The magnetization curve of a spin-½ Heisenberg strip with three sites, one triangle and one hexagon per cell

Each cell n ∈ ℤ has spins aₙ, bₙ and cₙ of length ½ (ħ = 1), and

H = H₀ − h Sᶻ_total, with H₀ = Σₙ [aₙ·bₙ + aₙ·cₙ + aₙ·bₙ₊₁ + bₙ·cₙ + cₙ·aₙ₊₂].

Bound M, the ground state's Sᶻ per cell, for h ≥ 0.

Bounds on energies, M and h are rounded outwards (lower ones down, upper ones up). Widths come from the printed bounds.

Let e(h) be the ground-state energy per cell. At h = 1.5, the translates of

K = 0.85 a₂·b₂ + 0.15 a₃·b₃ + a₂·c₂ + a₂·b₃ + b₂·c₂ + c₁·a₃ − 0.65 aᶻ₂ − 0.85 aᶻ₃ − 0.3 bᶻ₂ − 1.2 bᶻ₃ − 1.15 cᶻ₁ − 0.35 cᶻ₂

add up to H. The lowest sectors of K begin at −1.153 for total Sᶻ = −1 (15 states), −2.362 for 0 (20), −2.369 for 1 (15) and −2.297 for 2 (6). So e(1.5) ≥ −2.369.

Below, L ≤ e comes in the same way from clusters of up to ten spins, with the best added operator that cancels between translates. These are separate certificates, which are not printed, and L(1.5) = −2.019 improves on the bound from K. A matrix-product state with ⟨H₀⟩ ≤ ε and magnetization m (both rounded safely) gives e ≤ U = ε − hm, rounded up. Reversing all spins shows that M ≥ 0 for h > 0. A ground state at h is a trial state at h′, so (h′ − h)M ≤ U(h) − L(h′), and the best h′ on each side gives the last column. A cluster certificate proves M = 1.5 for h > 3.001.

h | ε | m | U | L | proved M
0 | −1.4041 | 0 | −1.4041 | −1.545 | within ±0.33
0.25 | −1.3893 | 0.1125 | −1.4174 | −1.552 | 0 to 0.46
0.5 | −1.2362 | 0.5 | −1.4862 | −1.575 | 0 to 0.54
0.75 | −1.2362 | 0.5 | −1.6112 | −1.646 | 0.14 to 0.55
1 | −1.2362 | 0.5 | −1.7362 | −1.764 | 0.36 to 0.57
1.25 | −1.2362 | 0.5 | −1.8612 | −1.889 | 0.43 to 0.60
1.5 | −1.2362 | 0.5 | −1.9862 | −2.019 | 0.45 to 0.68
1.75 | −1.0484 | 0.6117 | −2.1188 | −2.161 | 0.47 to 0.78
2 | −0.8888 | 0.6972 | −2.2832 | −2.324 | 0.52 to 0.87
2.25 | −0.6963 | 0.7875 | −2.4681 | −2.504 | 0.61 to 0.98
2.5 | −0.3589 | 0.929 | −2.6814 | −2.714 | 0.71 to 1.11
2.75 | 0.1603 | 1.1264 | −2.9373 | −2.958 | 0.89 to 1.26
3 | 1.25001 | 1.5 | −3.24999 | −3.25001 | 1.16 to 1.5
3.25 | 1.25 | 1.5 | −3.625 | −3.625 | 1.5

The trial states stay at m ≈ 1/2 (1/3 of saturation) from h = 0.5 to 1.5, but with U − L up to 0.0888 there, M is held only loosely. The trial state at h = 0.5 has, averaged over n, ⟨aᶻₙ⟩ = −0.265, ⟨bᶻₙ⟩ = 0.379, ⟨cᶻₙ⟩ = 0.386, ⟨aₙ·bₙ⟩ = −0.304, ⟨aₙ·cₙ⟩ = −0.293, ⟨aₙ·bₙ₊₁⟩ = −0.400, ⟨bₙ·cₙ⟩ = 0.157 and ⟨cₙ·aₙ₊₂⟩ = −0.396.

At h = 1, the rows 0.75 and 1.5 give (−1.646 + 1.7362)/0.25 ≤ M ≤ (−1.7362 + 2.019)/0.5. That interval depends on the cluster (a run of sites in the order a₁, b₁, c₁, a₂, …) as follows. The row c₁…b₃ beats the −2.369 of K on the same cluster, because K has only simple weights and no other added operator.

best of up to three clusters of each length, by the sum of both L | L(0.75) | L(1.5) | M(1) | width, as a part of saturation | time
c₁…b₃ | −2.25001 | −2.356 | 0 to 1.24 | 83% | 0.2 s
a₁…a₃ | −1.856 | −2.1 | 0 to 0.73 | 49% | 0.2 s
c₁…a₄ | −1.82701 | −2.079 | 0 to 0.69 | 46% | 0.3 s
c₁…b₄ | −1.683 | −2.05 | 0.21 to 0.63 | 28% | 2 s
first table (up to 10 spins) | −1.646 | −2.019 | 0.36 to 0.57 | 14% | 9 s

The rounded table can't prove an exactly flat plateau, but it limits how wide one can be. A state of magnetization M has ⟨H₀⟩ ≥ L + hM for every row of the first table. To be a ground state it must lie at or below every trial energy, which is possible only between the fields listed here for chosen values of M.

M | ⟨H₀⟩ ≥ | lowest h | highest h
0 | −1.545 | 0 | (−1.2362 + 1.545)/0.5 ≤ 0.62
1/2 | −1.264 | (−1.264 + 1.3893)/(0.5 − 0.1125) ≥ 0.32 | (−0.8888 + 1.264)/(0.6972 − 0.5) ≤ 1.91
1 | −0.208 | (−0.208 + 0.6963)/(1 − 0.7875) ≥ 2.29 | (0.1603 + 0.208)/(1.1264 − 1) ≤ 2.92